Second-order perturbation theory made rigorous: a lower bound on the ²D energy of Xe⁴⁷⁺

In Xe⁴⁷⁺, N = 7 electrons move around a fixed nucleus of charge Z = 54. In atomic units their nonrelativistic Hamiltonian is H = Σ h_i + Σ 1/r_ij, with h = −½∇² − Z/r and the second sum over the 21 pairs. We bound E, the lowest energy with total spin S = 1/2, orbital angular momentum L = 2 and even parity, in the continuum and not just in a basis set. H conserves those and the z components of S and L, so we fix them all. States and levels of H always mean those of this sector. Working is shown rounded, but the final bounds have been verified in interval arithmetic from the exact integrals. Bounds on E are rounded outwards, and the windows between them come from the printed numbers. Some other working uses unrounded values, so its last digits may not match, and a number printed as zero may only be small.

Shells and pairs
The levels of h are −Z²/2n², which is −1458 for the K shell (1s) and −364.5 for the L shell (2s and 2p). Call everything orthogonal to them external, or X. There h ≥ −Z²/18 = −162.0. The lowest occupation of the shells is K²L⁵, with a one-electron energy of −(13/8)Z² = −4738.5. Its only ²D term comes from the configuration 1s² 2s 2p⁴. Call it Φ. Here are the hydrogenic pair states ψ, with the mean number of pairs that Φ has in each. The last column is the squared norm of the part of ψ/r₁₂ in which both electrons are external.
pair | number | ⟨r₁₂⟩ | ⟨1/r₁₂⟩ | both external
1s² ¹S | 1 | 0.04051 | 33.75 | 559
1s2s ¹S | 1/2 | 0.1143 | 12.52 | 106
1s2s ³S | 3/2 | 0.1160 | 10.15 | 2.88
1s2p ¹P° | 2 | 0.09460 | 14.03 | 55.1
1s2p ³P° | 6 | 0.09966 | 12.19 | 12.8
2s² ¹S | 0 | 0.1568 | 8.121 | –
2s2p ¹P° | 1 | 0.1246 | 10.34 | 37.4
2s2p ³P° | 3 | 0.1649 | 7.172 | 4.64
2p² ¹S | 1/3 | 0.1265 | 11.71 | 95.7
2p² ³P | 3 | 0.1337 | 8.859 | 10.5
2p² ¹D | 8/3 | 0.1308 | 9.998 | 37.4
The pairs 2s² ¹S and 2p² ¹S have the same symmetry. The element between them is 0.03496 for r₁₂.

The upper bound
Summed over the pairs, the repulsion is 33.75 + (1/2)·12.52 + (3/2)·10.15 + 2·14.03 + 6·12.19 + 10.34 + 3·7.172 + (1/3)·11.71 + 3·8.859 + (8/3)·9.998 = 245.4, so the hydrogenic state has the energy −4493.1. With Z − q in place of Z in its orbitals, it has −(13/8)(Z² − q²) + 4.545(Z − q). That is least at q = 1.40, and gives E ≤ −4496.2. Hydrogenic orbitals with the separate charges 53.6 for 1s, 52.2 for 2s and 51 for 2p, made orthogonal in order of n, give E ≤ −4498.3.

Floors under the other states
Bazley's inequality says that 1/r₁₂ ≥ Π(Π r₁₂ Π)⁻¹Π for any projector Π on pair states. For each pair we may choose Π according to where the other electrons are, since that commutes with everything that acts on the pair. Take Π to project on the KK, KL or LL pair states, whichever makes the number of K electrons 2. The resulting Hamiltonian conserves the occupation of the shells. With two K electrons, each pair within the K and L shells keeps a repulsion of 1/⟨r₁₂⟩. The exception is 2s² ¹S with 2p² ¹S, whose 2 × 2 matrix has to be inverted. That gives them 6.798 and 8.423, with −1.878 between them. All other pairs keep nothing.

In K²L⁴X, the K and L electrons must have spin 0 or 1. Of such terms, 1s² 2s² 2p² with 1s² 2p⁴ ³P keeps the least repulsion, 24.69 + 8.751 + 3·8.624 + 10.57 + 3·10.03 + 6.798 + 8.028 + 3·6.063 + 7.481 = 140.5 in 1s² 2s² 2p², likewise 151.5 in 1s² 2p⁴, and −1.1 between them. The lower eigenvalue of that matrix is 140.4. In the same way, each other occupation that occurs in the sector has a floor under its energy.
occupation | one-electron energy ≥ | lowest term | repulsion kept | floor
K²L⁴X | −4536.0 | 1s² 2s² 2p² with 1s² 2p⁴ ³P | 140.4 | −4395.6
K²L³X² | −4333.5 | 1s² 2s² 2p with 1s² 2p³ ²P° | 99.3 | −4234.2
KL⁶ | −3645.0 | – | 0 | −3645.0
KL⁵X | −3442.5 | – | 0 | −3442.5
KL⁴X² | −3240.0 | – | 0 | −3240.0
L⁶X | −2349.0 | – | 0 | −2349.0
L⁵X² | −2146.5 | – | 0 | −2146.5
Of the remaining occupations that symmetry doesn't rule out, K²L²X³ has the lowest floor, −4065.3.
Φ itself keeps a repulsion of 195.2, for an energy of −4543.3. So far, then, E ≥ −4543.4.

Treating Φ exactly
We needn't give up any repulsion in Φ. Let μ = ⟨Φ|H|Φ⟩ = −4493.1, and let R = (H − μ)Φ be the residual. Divide the states orthogonal to Φ into parts, such that H is at least the operator that equals μ + g_c on part c, and let w_c be the squared norm of R in that part. For a state aΦ + Σ χ_c, completing the square in each χ_c gives
⟨H − μ + x⟩ ≥ x|a|² + Σ [2 Re(a⟨χ_c|R⟩) + (x + g_c)|χ_c|²] ≥ [x − Σ w_c/(x + g_c)]|a|².
So E ≥ μ − x whenever every x + g_c is positive and x ≥ Σ w_c/(x + g_c). This is the Feshbach–Schur, or Löwdin, bound. Each gap g_c is a floor less μ.

Since Φ is an eigenstate of Σ h_i, R is just the part of (Σ 1/r_ij)Φ that is orthogonal to Φ. Its weight in K²L³X² is 37.4 + 3·4.64 + (1/3)·95.7 + 3·10.5 + (8/3)·37.4 = 215. Its weight in K²L⁴X can be estimated from the spherical mean Y(r) of the potential that an outer electron feels from the others. The external part of Y times its orbital has a squared norm of ⟨Y²⟩ less the part within K and L, which is 3889 − 3460 = 429 for 2s and 4557 − 4148 = 409 for 2p. That adds up to 2067 over the outer electrons, and with exchange and the other moves it is 1757. Its whole squared norm is the variance σ² = 3147, and the lowest gap is g = 97.4. Temple's inequality would give x = σ²/g = 32.3. Our inequality with a single part needs x(x + 97.4) = 3147, or x = 25.6. But not all of R lies at the lowest floor. With one part for each occupation, x = 16.9:
part | weight w | gap g | w/(x + g)
K²L⁴X | 1757 | 97.4 | 15.4
K²L³X² | 215 | 258.9 | 0.8
KL⁶ | 72.8 | 848.1 | 0.1
KL⁵X | 285 | 1051 | 0.3
KL⁴X² | 244 | 1253 | 0.2
L⁶X | 14.5 | 2144 | 0.0
L⁵X² | 559 | 2347 | 0.2

Step 1
We can divide a part further by the hydrogenic shell n of its external electrons, counting the continuum as n = ∞. Beyond shell n, each has h ≥ −Z²/2(n + 1)². At each step we try separating the next shell wherever we can, as far as n = 4 for one external electron and n = 3 for two.

Fixing the angular momentum l of a lone external electron fixes the parity of the others and limits their L, which can rule out their lowest term. In each part of K²L⁴X that isn't yet divided by l, we try separating the l with the most weight among those that would raise the floor.

The Hamiltonian H′ behind the floors discards D = H − H′ ≥ 0, whose mean in Φ is Δ = 245.4 − 195.2 = 50.2. With P = |Φ⟩⟨Φ|, our bound amounts to dropping (1 − P)D(1 − P). If we drop (1 − τP)D(1 − τP) instead, R is multiplied by τ, and Φ loses (1 − τ)²Δ. Writing s = Σ w_c/(x + g_c), the condition becomes x ≥ (1 − τ)²Δ + τ²s, which at the best τ is x ≥ sΔ/(s + Δ).

Of the seven divisions that we try, we list the best two.
try | x falls by
separate n = 3 in K²L⁴X | 3.5
separate l = 1 in K²L⁴X | 0.4
use the discarded repulsion | 4.0
So we use the discarded repulsion. Then x = 13.0, with s = 17.5.

Step 2
Of the seven divisions that we try, we list the best three.
try | x falls by
separate n = 3 in K²L⁴X | 2.2
separate l = 1 in K²L⁴X | 0.3
separate n = 3 in K²L³X² | 0.1
So we separate n = 3 in K²L⁴X. Then x = 10.7, with:
part | weight w | gap g | w/(x + g)
K²L⁴X with n = 3 for X | 616 | 97.4 | 5.7
K²L⁴X with n ≥ 4 for X | 1141 | 168.3 | 6.4

Step 3
The floors don't need any repulsion in Φ. So where Π would put a pair's electron back in the L shell to make K²L⁵, we can instead project on pairs with that electron in shell n = 3. The largest eigenvalue of r₁₂ is under 13.62/Z with a K partner and 16.81/Z with an L partner, so that shell's floor in K²L⁴X rises by 54(2/13.62 + 4/16.81) = 20.8. But Φ then keeps only its KK repulsion, so Δ grows to 220.7.

Of the eight divisions that we try, we list the best three.
try | x falls by
separate l = 1 in K²L⁴X with n = 3 for X | 0.1
separate n = 4 in K²L⁴X | 0.5
separate n = 3 in K²L³X² | 0.1
let the n = 3 electron of K²L⁴X feel the repulsion | −1.2
So we separate n = 4 in K²L⁴X. Then x = 10.2, with:
part | weight w | gap g | w/(x + g)
K²L⁴X with n = 4 for X | 172 | 168.3 | 1.0
K²L⁴X with n ≥ 5 for X | 969 | 201.1 | 4.6

Step 4
Of the eight divisions that we try, we list the best three.
try | x falls by
separate l = 1 in K²L⁴X with n = 3 for X | 0.1
separate l = 1 in K²L⁴X with n ≥ 5 for X | 0.0
separate n = 3 in K²L³X² | 0.1
let the n = 3 electron of K²L⁴X feel the repulsion | −1.0
We keep a try only if it lowers x by at least 0.2, before rounding. Here none does, so we stop.

The proof
Take x = 10.3. The lowest gap of any state is 97.4, so every x + g_c is positive, and Σ w_c/(x + g_c) = 616.16/107.75 + 171.94/178.62 + 969.04/211.43 + 214.63/269.18 + 72.803/858.37 + 284.86/1060.9 + 244.14/1263.4 + 14.516/2154.4 + 558.66/2356.9 = 12.85. With Δ = 50.23, that makes sΔ/(s + Δ) = 10.23 ≤ x. So E ≥ μ − 10.3, with μ ≥ −4493.1.

Result
−4503.4 ≤ E ≤ −4498.3. The window of 5.1 is 2.1% of the hydrogenic state's repulsion, where Bazley's inequality alone left 45.1. For comparison, we try the hydrogenic states of six other terms, each at its best q. Three come out below our window, and the highest of those is 1s² 2s² 2p³ with 1s² 2p⁵ ²P°. It has a repulsion of 4.401Z, so with q = 1.35 its energy is at most −4503.8. That proves that the lowest ²D state lies at least 0.4 above the lowest ²P° state.